Stability against breakup of an exciton on a neutral donor with hole mass 50 and electron mass 1 in a plane

Four point charges move in a continuous plane, with H = Σ pᵢ²/2mᵢ + Σᵢ<ⱼ qᵢqⱼ/rᵢⱼ and ħ = 1. Particles 1 to 4 have charges +1, +1, −1, −1 and masses ∞, 50, 1, 1. E is the bottom of the spectrum, with identical particles symmetric in space. Labels such as 13 name groups of particles. Is there a bound state, and by how much?

All bounds are rounded outwards (lower ones down, upper ones up), with T and the required −V rounded up. Percentages come from the printed numbers and, except the first trial function's, are rounded down.

By the HVZ theorem the continuum starts at the lowest breakup into two fragments. A trial energy proves binding only against lower bounds on those. A fragment with no attraction counts as 0, and a pair with attraction −g/r and ν = 1/mᵢ + 1/mⱼ has −2g²/ν. Triples are bounded below by a verified local energy (Barta) or by their pairs. Upper bounds come from Gaussians or from their own breakups. Rounded outwards:
13, 14: g = 1, ν = 1, energy −2
23, 24: g = 1, ν = 1.02, energy [−1.9608, −1.9607]
123, 124: [−2.6460, −2.6313], at least 31% below its pair 13
134: [−2.2576, −2.2402], at least 12% below its pair 13
234: [−2.2104, −2.1943], at least 11% below its pair 23

The breakups, up to symmetry, are:
fragments | their charges | energy
13 + 24 | 0, 0 | [−3.9608, −3.9607]
123 + 4 | +1, −1 | [−2.6460, −2.6313]
134 + 2 | −1, +1 | [−2.2576, −2.2402]
234 + 1 | −1, +1 | [−2.2104, −2.1943]
12 + 34 | +2, −2 | 0
The lowest is 13 + 24.

A first trial function is exp(−Σ aᵢⱼrᵢⱼ²), with a₁₃ = a₁₄ = 0.68, a₂₃ = a₂₄ = 0.64 and the rest zero. Its kinetic energy is Σaν ≈ (2 × 0.68 × 1 + 2 × 0.64 × 1.02) ≈ 2.67. Each ⟨1/r⟩ is √(2π/Ω), where Ω is the pair's resistance in a network of conductances aᵢⱼ: Ω₁₂ = 1.517, Ω₁₃ = Ω₁₄ = 1.114, Ω₂₃ = Ω₂₄ = 1.160, Ω₃₄ = 1.515. The potential energy is 2.035 − 2 × 2.375 − 2 × 2.327 + 2.036 ≈ −5.33. The total, about −2.66, is 33% short of −3.9608.

Sums of such Gaussians, symmetrized and with every aᵢⱼ locally optimized as a random search adds terms, under a growing cap on their widths, give in ball arithmetic the upper bounds U. Margins are relative, and rounded down.
Gaussians | U | margin below −3.9608 | seconds
1 | −3.27 | −17.5% | 0.04
3 | −4.31 | 8.81% | 0.1
8 | −4.85 | 22.4% | 0.7
20 | −4.9630 | 25.3% | 1.5
60 | −4.9956 | 26.1% | 3.2
200 | −4.9981 | 26.1% | 12

U first passes −3.9608 with three Gaussians. The system is bound, by at least 1.03. A separate splitting of H into triples gives E ≥ −6.530, so the binding energy is at most 2.57.

In the last trial state (⟨1/r⟩ is rounded so as to raise the energy, and ⟨r⟩ is uncertified):
pairs | qᵢqⱼ | ⟨1/r⟩ | ⟨r⟩ | ⟨r⟩ of the pair alone
12 | +1 | 2.3894 | 0.461 | –
13, 14 | −1 | 3.6645 | 0.510 | 0.500
23, 24 | −1 | 3.6098 | 0.516 | 0.510
34 | +1 | 2.1634 | 0.726 | –
Its potential energy is thus V ≤ −9.9958, and its kinetic energy is found to be T ≤ 8.6595/m₂ + 2.4125/m₃ + 2.4125/m₄. For other masses the same state, best dilated, gives E ≤ −V²/(4T). That proves binding if it's below each breakup whose fragments don't have opposite charges, since a 1/r tail binds any that do. For example:
change | T | E ≤ | those breakups ≥ | verdict
m₂ × 0.5 | 5.1714 | −4.830 | −3.924 (13 + 24) | bound
m₂ × 0.9 | 5.0175 | −4.978 | −3.957 (13 + 24) | bound
m₂ × 1.1 | 4.9825 | −5.013 | −3.965 (13 + 24) | bound
m₂ × 2 | 4.9116 | −5.085 | −3.981 (13 + 24) | bound
m₃ × 0.5 | 7.4107 | −3.370 | −2.991 (14 + 23) | bound
m₃ × 0.9 | 5.2663 | −4.743 | −3.769 (14 + 23) | bound
m₃ × 1.1 | 4.7789 | −5.226 | −4.161 (13 + 24) | bound
m₃ × 2 | 3.7920 | −6.587 | −5.961 (13 + 24) | bound
m₃ and m₄ × 0.5 | 9.8232 | −2.542 | −1.991 (13 + 24) | bound
m₃ and m₄ × 0.9 | 5.5344 | −4.513 | −3.569 (13 + 24) | bound
m₃ and m₄ × 1.1 | 4.5596 | −5.478 | −4.353 (13 + 24) | bound
m₃ and m₄ × 2 | 2.5857 | −9.660 | −7.847 (13 + 24) | bound
At the original masses it's enough that −V ≥ 8.8988 > √(4 × 4.9982 × 3.9608). The repulsions add up to at most 4.553 and can only raise thresholds, so they could all be 24% stronger.